Bounds on the spread of a π₁ hole in 3,4-dimethylenepyrrole

3,4-Dimethylenepyrrole, C₆H₇N, is the planar ring NH–CH–C(CH₂)–C(CH₂)–CH, numbered 1 to 5 in that order, with C6 on C3 and C7 on C4. The ring atoms lie on a circle in the yz plane, with z pointing from its centre to N1 and numbers increasing from +z towards +y, and outside bonds are radial (120° angles within substituents). Its bonds, and their symmetric copies, are N1–C2 = 1.35, C2–C3 = 1.44, C3–C4 = 1.51, C3–C6 = 1.36, N–H = 1.01 and C–H = 1.09 Å. Ĥ is the Coulomb Hamiltonian of 8 π electrons (42 more are frozen) in 7 orbitals: π₁² π₂² π₃² π₄² of Hartree–Fock (RHF) in cc-pVDZ, and the 3 virtual π combinations closest to the STO-3G space. Its rounded integrals define a finite-basis problem, not the continuum one. Energies are in eV, with totals counted from E(RHF) = −285.624 Eh. The Fock levels are π₁ −15.78 (50% on N1), π₂ −11.07 (25% each on C3 and C4), π₃ −9.79, π₄ −5.41 (29% each on C2 and C5), π₅ 3.88 (24% each on C6 and C7), π₆ 8.89 (20% each on C2 and C5) and π₇ 11.57 (32% each on C3 and C4). Percentages are uncertified weights of orbitals on atoms and, below, of vectors in excitations i → a of the RHF determinant (only the largest are listed).

ψ is the lowest of 254 ¹A₁ states (in C₂v). An electron is suddenly removed from π₁. Bound the probability F(t) that the ion is left less than t above ψ, from k Lanczos steps on the normalized hole state. Their diagonal and off-diagonal elements a_k and b_k are fixed by its first 2k energy moments (ψ comes from an untimed, verified diagonalization). Bounds are rounded outwards. Widths are taken from the printed bounds; other table entries, intermediate steps and diagnostics use unrounded values.

The π₁ spin orbital has occupation 0.9904, and its hole spreads over 392 ²B₁ states with mean a₁ = 15.668, against Koopmans' 15.78. The variance, b₁² = 4.322², is 26% π₁ π₂ → π₅, 9.6% π₁ π₄ → π₇ and 7.6% π₃ π₄ → π₅. By Cantelli, F(8) ≤ 4.322²/(4.322² + 7.668²) ≈ 0.242 and F(32) ≥ 16.332²/(4.322² + 16.332²) ≈ 0.934.

With a₂ = 22.181 and b₂ = 8.236, the orthonormal polynomials at t = 20 are p₁ = 4.332/4.322 = 1.0023 and p₂ = (−2.181×1.0023 − 4.322)/8.236 = −0.7902. So a line at 20 can hold at most 1/(1 + 1.0023² + 0.7902²) ≈ 0.381. It does so when the Lanczos matrix is extended to 3×3 with the diagonal element 20 − 8.236×1.0023/(−0.7902) ≈ 30.4, which gives the rounded weights 0.6061 at 12.5, 0.3804 at 20 and 0.0135 at 35.8. By the Chebyshev–Markov–Stieltjes inequalities, its weight below t, without and with that line, encloses the true one: F(20) is in [0.606, 0.987]. No gap is needed.

The chain goes on with (a, b) = (25.6, 11.5), (35.6, 13.6), …, and 32 steps take 5 ms. The table bounds F(t), and its last row the most that any cell of a fine partition of the energy axis can hold:
t | k = 1 | k = 2 | k = 4 | k = 8 | k = 16 | k = 32
8 | [0, 0.242] | [0, 0.095] | [0, 0.037] | [0, 0.014] | [0, 0.007] | [0, 0.001]
12 | [0, 0.582] | [0, 0.502] | [0.003, 0.463] | [0.055, 0.339] | [0.165, 0.237] | [0.192, 0.194]
14 | [0, 0.871] | [0.001, 0.858] | [0.099, 0.708] | [0.133, 0.635] | [0.198, 0.453] | [0.260, 0.289]
16 | [0.005, 1] | [0.191, 0.935] | [0.255, 0.903] | [0.325, 0.865] | [0.462, 0.810] | [0.647, 0.765]
18 | [0.225, 1] | [0.446, 0.966] | [0.495, 0.952] | [0.603, 0.925] | [0.717, 0.880] | [0.754, 0.821]
20 | [0.500, 1] | [0.606, 0.987] | [0.706, 0.966] | [0.769, 0.947] | [0.817, 0.924] | [0.876, 0.905]
24 | [0.787, 1] | [0.788, 1] | [0.866, 0.989] | [0.886, 0.981] | [0.909, 0.970] | [0.921, 0.963]
32 | [0.934, 1] | [0.967, 1] | [0.975, 1] | [0.980, 1] | [0.987, 0.999] | [0.991, 0.998]
any one line | ≤ 1 | ≤ 0.88 | ≤ 0.66 | ≤ 0.58 | ≤ 0.48 | ≤ 0.32

Diagonalization (uncertified) finds the main lines 0.14 at 10.56 (33% π₄² → π₆), 0.14 at 14.53 (26% π₃² → π₅), 0.28 at 15.32 (20% π₁ hole) and 0.082 at 18.71 (15% π₃² → π₆). The widest interval left, at t = 16, is 0.68 eV from the line at 15.32. At k = 16, the moments prove that no state of the ion holds half of the π₁ hole, so the orbital picture fails for it.

For each hole, the same bounds on F at a window's two ends bound the weight in it:
hole | occupation | a₁ | b₁ | k | heaviest Ritz line | window | weight in it
π₁ | 0.990 | 15.67 | 4.32 | 32 | 0.299 at 15.49 | 13 to 17 | [0.471, 0.569]
π₂ | 0.975 | 11.50 | 3.31 | 32 | 0.474 at 11.19 | 9 to 13 | [0.637, 0.654]
π₃ | 0.965 | 10.34 | 3.08 | 32 | 0.797 at 9.10 | 7 to 11 | [0.797, 0.798]
π₄ | 0.919 | 6.39 | 3.47 | 32 | 0.926 at 5.46 | 3 to 7 | [0.925, 0.927]